The vertical singlet–triplet gap of cyclic P₃⁺, by partitioning

P₃⁺ is an equilateral triangle in the yz plane with a vertex on the z axis. It has P–P = 2.12 Å. Ĥ is the Coulomb Hamiltonian of 8 electrons (36 more are frozen) in 9 orbitals: 5a₁′² 2a₂″² 6e′⁴ of Hartree–Fock (RHF) in cc-pVDZ, and the 5 virtual combinations closest to the STO-3G space. Its rounded integrals define a finite-basis problem, not the continuum one. Energies are in mEh, with totals counted from E(RHF) = −1021.938 Eh. The Fock levels are 5a₁′ −667, 2a₂″ −635, 6e′ −610, 2e″ −145, 2a₂′ −15 and 7e′ 101. Percentages are uncertified weights of vectors in excitations i → a of the RHF determinant (only the largest are listed). The active orbitals are then relaxed to minimize the mean energy of the two states below (CASSCF), and keep their names.

Bound G = E(triplet) − E(singlet) between the lowest states of each spin in these orbitals (labels in C₂v), from growing sets of perturbatively selected configurations. Bounds are rounded outwards. Widths are taken from the printed bounds; other table entries, intermediate steps and diagnostics use unrounded values.

As an exception, the bounds on G come from the printed bounds on the two energies. The Ritz bound U is rounded up.

Each set starts from the heaviest configuration in its spin's lowest state, as found by an untimed diagonalization. The kept configurations give a Ritz bound U, with residual r. Replacing Ĥ's block among the others by anything smaller gives a lower bound, as a small Schur complement. Two choices are a flat floor q, and a scaled diagonal U + κ(D − U), with D each configuration's mean energy. The best q and κ are found from that whole block, and proved by Cholesky factorizations. For small r, the scaled bound is usually about U − e₂/κ, where e₂ = Σr²/(D − U) is the second-order correction.

The singlet (1374 ¹A₁ states) starts from RHF's occupations. Its largest second-order terms are 32.2 (2a₂″ 6e′ → 2e″ 2a₂′), 22.3 (2a₂″² → 2e″²) and 18.6 (5a₁′ 2a₂″ → 2e″ 7e′). With a residual norm of 292.79 and q = 132, the flat bound is 67.42 − √(64.58² + 292.79²) ≈ −232.5.
kept | ms | U | ‖r‖ | q | flat bound | e₂ | κ | scaled bound | state that limits κ
1 | 1900 | 2.9 | 293 | 132 | −232.5 | 138 | 0.34 | −201.2 | 56% 2a₂″ → 2e″
6 | 1500 | −29.9 | 227 | 146 | −191.7 | 69.8 | 0.43 | −152.9 | 49% 2a₂″ → 2e″
25 | 1300 | −66.6 | 151 | 160 | −155.6 | 25.4 | 0.49 | −116.0 | 31% 6e′² → 2e″²
92 | 1500 | −86.2 | 86.7 | 179 | −124.9 | 5.70 | 0.58 | −97.6 | 51% 2a₂″ → 2e″
251 | 1600 | −89.4 | 53.7 | 190 | −103.0 | 2.08 | 0.61 | −93.3 | 51% 2a₂″ → 2e″
619 | 2900 | −91.26 | 21.8 | 205 | −93.51 | 0.280 | 0.67 | −91.72 | 49% 2a₂″ → 2e″
With 251 kept, the scaled bound is 1.8 under the uncertified −91.538, and the flat one 11.

The triplet (1902 ³A₂ states) starts from 6e′ → 2e″. Left outside is a state that is 76% 6e′ → 2e″, too low for a useful κ. With a residual norm of 272.60 and q = 29, the flat bound is 71.60 − √(42.60² + 272.60²) ≈ −204.4.
kept | ms | U | ‖r‖ | q | flat bound | e₂ | κ | scaled bound | state that limits κ
1 | 2200 | 114.3 | 273 | 29 | −204.4 | – | – | – | 76% 6e′ → 2e″
9 | 4700 | 83.0 | 238 | 216 | −104.6 | 87.7 | 0.38 | −67.8 | 62% 2a₂″ 6e′ → 2e″²
37 | 5600 | 53.6 | 174 | 218 | −79.6 | 40.4 | 0.43 | −41.1 | 63% 2a₂″ 6e′ → 2e″²
114 | 5100 | 27.8 | 108 | 221 | −74.0 | 11.9 | 0.48 | −28.7 | 64% 2a₂″ 6e′ → 2e″²
341 | 5800 | 19.1 | 61.1 | 239 | −50.3 | 3.18 | 0.51 | −10.0 | 63% 2a₂″ 6e′ → 2e″²
857 | 7700 | 16.3 | 24.0 | 318 | −8.9 | 0.436 | 0.68 | 14.7 | 22% 2a₂″ 6e′ → 2e″²
With 341 kept, the scaled bound is 26 under the uncertified 15.817, and the flat one 66. The estimate e₂/κ = 0.64 fails in the last row, whose scaled bound is 1.6 below U. Ignoring the signs outside the kept 341, as Gershgorin's discs do, would cut κ from 0.51 to −0.64.

Factorizations show that no other symmetry of either spin in this space falls below its bound. Row by row, with the better lower bound, G lies in [−207.3, 315.5], [−37.9, 235.9], [25.5, 169.6], [57.5, 125.4], [79.4, 112.4] and [105.96, 108.02]. The last is [2.883, 2.940] eV, with a width of 1.9% of the uncertified |G| = 107.4 mEh. In this space the singlet is lower, as row 3 is the first to show.